A donor near a hard surface in a strong magnetic field

A unit charge sits at the origin, and the electron is kept to −0.5 < z by a hard wall, with no image forces. In effective atomic units the nonrelativistic electron has H = ½(p + A)² − 10 − 1/r, with A = 10(−y, x, 0), so B = 20, and the lowest Landau level is at 0. In the 3D continuum, enclose E, the second level with L_z = −2.

Bounds, including those on constants and percentages, are rounded outwards (lower ones down, upper ones up), as are the least and greatest depths. Gaps and percentages come from the printed numbers.

The Landau level n costs 20n. Let Vₙ(z) be the attraction's element between levels 0 and n. A unit charge at the origin has V₀ = √10·[(3 − 4ζ² + 4ζ⁴)g + 6ζ − 4ζ³]/8, with ζ = √10·|z| and g = √π exp(ζ²) erfc ζ. That peaks at (3/8)√(10π) ≤ 2.11, where (Vₙ/V₀)² = 1/12, 3/128 and 5/512 for n = 1, 2, 3, and falls as 1/|z| − 0.15/|z|³. On n ≥ 1, a computed matrix norm gives 1/r ≤ 0.53n√B, so the attraction uses at most 0.53/√20 ≤ 0.12 of those levels' cost. Completing the square on them puts E between the second levels of the 1D wells V₀ and
  W = V₀ + Y/0.88,  Y = Σ Vₙχₙ over all n ≥ 1.
Freezing z gives χₙ = Vₙ/(20n), and Schur's test allows the smoothed χₙ = (20n + ½p_z²)⁻¹Vₙ, taken on the whole line. The table's Y is summed from unrounded Vₙ.
z | axial attraction | V₀ | V₁ | V₂ | frozen Y | smoothed Y
0 | ∞ | 2.10 | 0.607 | 0.32 | 0.022 | 0.018
0.125 | 8.00 | 2.01 | 0.530 | 0.26 | 0.016 | 0.014
0.25 | 4.00 | 1.81 | 0.395 | 0.16 | 0.0086 | 0.0084
0.5 | 2.00 | 1.39 | 0.194 | 0.054 | 0.0020 | 0.0023
1 | 1.00 | 0.882 | 0.0541 | 0.0073 | 1.5e-4 | 1.8e-4
2.5 | 0.400 | 0.391 | 0.00506 | 1.6e-4 | 1.3e-6 | 1.3e-6
10 | 0.100 | 0.0999 | 8.61e-5 | 1.8e-7 | 3.7e-10 | 3.7e-10

The nodes of u″ = −q²u, q² = 2(depth + ε), count the levels below ε. Take ε = −0.189 with the frozen W's greatest depth in each step, and ε = −0.113 with V₀'s least. Start from u(−0.5) = 0, and carry q and u′/u unrounded.
z | greatest | q | final u′/u | least | q | final u′/u
−0.5 to 0 | 2.13 | 1.97 | 1.31 | 1.39 | 1.60 | 1.56
0 to 0.3 | 2.13 | 1.97 | −0.0107 | 1.71 | 1.79 | 0.325
0.3 to 0.5 | 1.73 | 1.76 | −0.655 | 1.39 | 1.60 | −0.191
0.5 to 0.7 | 1.4 | 1.56 | −1.34 | 1.14 | 1.43 | −0.639
0.7 to 1.2 | 1.15 | 1.39 | −12.5 | 0.759 | 1.14 | −2.13
1.2 to 2.3 | 0.762 | 1.07 | 0.555 (after a node) | 0.422 | 0.786 | 1.40 (after a node)
2.3 to 2.8 | 0.425 | 0.687 | 0.240 | 0.349 | 0.687 | 0.669
2.8 to 3.2 | 0.352 | 0.571 | 0.0979 | 0.307 | 0.623 | 0.401
3.2 to 3.7 | 0.309 | 0.490 | −0.0234 | 0.266 | 0.553 | 0.202
3.7 to 4.2 | 0.268 | 0.397 | −0.105 | 0.235 | 0.494 | 0.0703
4.2 to 4.9 | 0.237 | 0.310 | −0.187 | 0.202 | 0.422 | −0.0552
4.9 to 5.6 | 0.204 | 0.173 | −0.239 | 0.177 | 0.358 | −0.153
5.6 to 6.5 | 0.178 | 0.148i | −0.280 | 0.152 | 0.279 | −0.261
6.5 to 8 | 0.154 | 0.265i | −0.299 | 0.124 | 0.148 | −0.490
Beyond 8 the depths 0.125 and 0 add a node if u′/u < −0.358 and −0.475. With 1 and 2 nodes, −0.189 ≤ E ≤ −0.113.

With fine steps, and χ₁ to χ_N smoothed and used in the trial f(z)(|0⟩ + Σχₙ|n⟩):
N | lower | upper | gap/binding | seconds
0 | −0.15048 | −0.15001 | 0.31% | 0.2
1 | −0.15045 | −0.15030 | 0.10% | 0.2
3 | −0.150436 | −0.150341 | 0.063% | 0.2
10 | −0.150436 | −0.150345 | 0.061% | 0.2
40 | −0.150436 | −0.150345 | 0.061% | 0.2
Relative gaps use the electron's binding energy at the best upper bound, 0.150345. The adiabatic approximation, which keeps V₀ alone, has its level between −0.150035 and −0.150015. So the fine steps account for a gap of at most 0.014%, and that approximation misses between 0.20% and 0.29% of the binding.

The adiabatic state has ⟨V₀⟩ ≈ 0.291, ⟨z⟩ ≈ 4.9 and √⟨z²⟩ ≈ 5.37 (uncertified), and rms distance from the axis √(6/20) ≈ 0.548.

Varying the wall's z:
wall's z | lower | upper
1 | −0.0686370 | −0.0686276
0 | −0.105351 | −0.105317
−0.2 | −0.120922 | −0.120866
−0.5 | −0.150436 | −0.150345
−1 | −0.19671 | −0.19658
−2 | −0.26105 | −0.26089